Ground-state bootstrap of a soft mode with three components

On the whole of ℝ³, with ħ = 1, H = ½(p_x² + p_y² + p_z²) + V and
  V = (x² + y² + z²) + 0.1(x² + y² + z²)² + 3(x²y² + x²z² + y²z²) + 0.5x + 0.25xyz.
Bound the ground energy E₀ on both sides.

Bounds, including derived ones, are rounded outwards (lower ones down, upper ones up). Widths, growth factors and percentages come from the printed numbers.

Expanded, V = 0.1x⁴ + 3.2x²y² + 3.2x²z² + 0.1y⁴ + 3.2y²z² + 0.1z⁴ + 0.25xyz + x² + y² + z² + 0.5x. The ground state is invariant under (y, z) → (−y, −z) and (y, z) → (z, y). The partial derivatives of V are
  V_x = 0.4x³ + 6.4xy² + 6.4xz² + 0.25yz + 2x + 0.5
  V_y = 6.4x²y + 0.4y³ + 6.4yz² + 0.25xz + 2y
  V_z = 6.4x²z + 6.4y²z + 0.4z³ + 0.25xy + 2z
Stationarity, ⟨[H, O]⟩ = 0, gives
  O = xp_x: ⟨p_x²⟩ = 0.4⟨x⁴⟩ + 6.4⟨x²y²⟩ + 6.4⟨x²z²⟩ + 0.25⟨xyz⟩ + 2⟨x²⟩ + 0.5⟨x⟩
  O = yp_y: ⟨p_y²⟩ = 6.4⟨x²y²⟩ + 0.4⟨y⁴⟩ + 6.4⟨y²z²⟩ + 0.25⟨xyz⟩ + 2⟨y²⟩
  O = p_x: 0.4⟨x³⟩ + 6.4⟨xy²⟩ + 6.4⟨xz²⟩ + 0.25⟨yz⟩ + 2⟨x⟩ + 0.5 = 0
So E₀ = ⟨ε⟩, with ε = 0.3x⁴ + 9.6x²y² + 9.6x²z² + 0.3y⁴ + 9.6y²z² + 0.3z⁴ + 0.625xyz + 2x² + 2y² + 2z² + 0.75x.

Every state has ⟨O†O⟩ ≥ 0, and the ground state also has ⟨O†[H, O]⟩ ≥ 0, as O cannot lower its energy. For O = ∂_x + W, with a polynomial W, these are ⟨P⟩ ≥ 0 and ⟨N⟩ ≥ 0, where
  P = xV_x + W² − W_x, N = ½V_xx − 2WV_x + 0.5|∇W|², and likewise in the other variables.

From below:
  O = ∂_x + 0.1 + 1.5x + 0.1yz: P₁ = 0.4x⁴ + 6.4x²y² + 6.4x²z² + 0.01y²z² + 0.55xyz + 4.25x² + 0.02yz + 0.8x − 1.49
  O = ∂_y + 1.5y − 0.3xy: P₂ = 6.49x²y² + 0.4y⁴ + 6.4y²z² − 0.9xy² + 0.25xyz + 4.25y² + 0.3x − 1.5
  O = ∂_z + 1.5z − 0.3xz: P₃ = 6.49x²z² + 6.4y²z² + 0.4z⁴ + 0.25xyz − 0.9xz² + 4.25z² + 0.3x − 1.5
  ε − 0.5P₁ − 0.5P₂ − 0.5P₃ = 0.1x⁴ + 3.155x²y² + 3.155x²z² + 0.1y⁴ + 3.195y²z² + 0.1z⁴ + 0.45xy² + 0.1xyz + 0.45xz² − 0.125x² − 0.125y² − 0.01yz − 0.125z² + 0.05x + 2.245
This equals 2.14 + Σ vᵀGv, where the positive pivots of G's Gaussian elimination show that it is a sum of squares:
  v = (z², yz, y², x², x, 1), G = [0.1, 0, 0.081, 0.0775, −0.025, −0.082; 0, 3.033, 0, 0, 0.01, −0.008; 0.081, 0, 0.1, 0.0775, −0.025, −0.082; 0.0775, 0, 0.0775, 0.1, 0, −0.077; −0.025, 0.01, −0.025, 0, 0.029, 0.025; −0.082, −0.008, −0.082, −0.077, 0.025, 0.105], pivots ≈ 0.10, 3.0, 0.034, 0.034, 0.0084, 0.024
  v = (xz, xy, z, y), G = [3, 0, 0.25, 0.02; 0, 3, 0.02, 0.25; 0.25, 0.02, 0.039, 0.003; 0.02, 0.25, 0.003, 0.039], pivots ≈ 3.0, 3.0, 0.018, 0.018
Hence E₀ ≥ 2.14.

From above:
  O = ∂_x + 3.2x: N₄ = −2.56x⁴ − 40.96x²y² − 40.96x²z² − 1.6xyz − 12.2x² + 3.2y² + 3.2z² − 3.2x + 6.12
  O = ∂_y + 3.2y: N₅ = −40.96x²y² − 2.56y⁴ − 40.96y²z² − 1.6xyz + 3.2x² − 12.2y² + 3.2z² + 6.12
  O = ∂_z + 3.2z: N₆ = −40.96x²z² − 40.96y²z² − 2.56z⁴ − 1.6xyz + 3.2x² + 3.2y² − 12.2z² + 6.12
  −ε − 0.2N₄ − 0.2N₅ − 0.2N₆ = 0.212x⁴ + 6.784x²y² + 6.784x²z² + 0.212y⁴ + 6.784y²z² + 0.212z⁴ + 0.335xyz − 0.84x² − 0.84y² − 0.84z² − 0.11x − 3.672
This equals −4.7 + Σ vᵀGv:
  v = (z², yz, y², x², x, 1), G = [0.212, 0, 0.19, 0.192, 0, −0.42; 0, 6.404, 0, −0.1, 0.1675, 0; 0.19, 0, 0.212, 0.192, 0, −0.42; 0.192, −0.1, 0.192, 0.212, 0, −0.44; 0, 0.1675, 0, 0, 0.04, −0.055; −0.42, 0, −0.42, −0.44, −0.055, 1.028], pivots ≈ 0.21, 6.4, 0.042, 0.027, 0.035, 0.020
  v = (xz, xy), G = [6.4, 0.1; 0.1, 6.4], pivots ≈ 6.4, 6.4
Hence E₀ ≤ 4.7.

Give weight 1 to x, y and z and weight 2 to each momentum. Both conditions, for all O up to a total weight, and stationarity, for products of two such O, form a semidefinite program in the moments. Its least and greatest ⟨H⟩ bound E₀, and its duals are checked exactly. The width between the bounds is relative to the zero-point energy, E₀ − min V ≈ 2.88.

constraints | free moments | lower | upper | width | seconds
⟨V⟩ with position moments only | 13 | −0.0622 | none | — | 0.03
weight 2, without ⟨O†[H, O]⟩ ≥ 0 | 12 | 2.20 | none | — | 0.04
weight 2 (13 operators) | 17 | 2.20 | 4.48 | 0.79 | 0.07
weight 3 (32 operators) | 45 | 2.8155 | 2.870 | 0.019 | 0.2
weight 4 (71 operators) | 85 | 2.819316 | 2.81995 | 2.2×10⁻⁴ | 1
weight 5 (140 operators) | 165 | 2.81936635 | 2.8193683 | 6.8×10⁻⁷ | 11

Trial states give E₀ ≤ 2.848 (Hartree product) and E₀ ≤ 2.81936660 (24 oscillator states a variable). The bootstrap's upper bound passes the first at weight 4.

With constraints left out at weight 4, each bound's distance from the opposite end of the best interval, [2.81936635, 2.81936660], grows by the factor in brackets:

restriction | lower | upper
no product of two momenta | 2.81894 (×8.4) | 2.82003 (×1.1)
no O above weight 2 mixes three variables | 2.819308 (×1.2) | 2.8218 (×4.2)
⟨O†[H, O]⟩ ≥ 0 only to weight 3, stationarity kept | 2.8156 (×74) | 2.870 (×87)
⟨O†O⟩ only to weight 3 | 2.8160 (×67) | 2.832 (×22)
no O of weight 4 acts on y or z | 2.8158 (×70) | 2.861 (×71)

The same constraints bound other means. The further columns are uncertified.

mean of | certified at weight 4 | a loose optimum at weight 2, without ⟨O†[H, O]⟩ ≥ 0 | Hartree product state
x | [−0.10462, −0.10427] | −0.077 | −0.098
x² | [0.23889, 0.23925] | 0.33 | 0.23
y² | [0.22655, 0.22685] | 0.32 | 0.22
x²y² | [0.04814, 0.04827] | 0.0019 | 0.051
yz | [0.00023, 0.00048] | 0.00080 | 0 within 10⁻⁴
x⁴ | [0.17269, 0.17320] | 0.32 | 0.16
p_x² | [1.11158, 1.11231] | 0.77 | 1.13

The covariance of x² and y² is in [−0.00614, −0.00585], so they are anticorrelated. A Gaussian with variances 0.22, 0.22 and 0.22, centred at (−0.1, 0, 0), gives E₀ ≤ 2.8482, above the best upper bound by 1.0% of the zero-point energy. The harmonic approximation min V + ½Σω, with min V ≈ −0.062 and ω ≈ 1.44, 1.53, 1.57, gives 2.208, which is provably too low.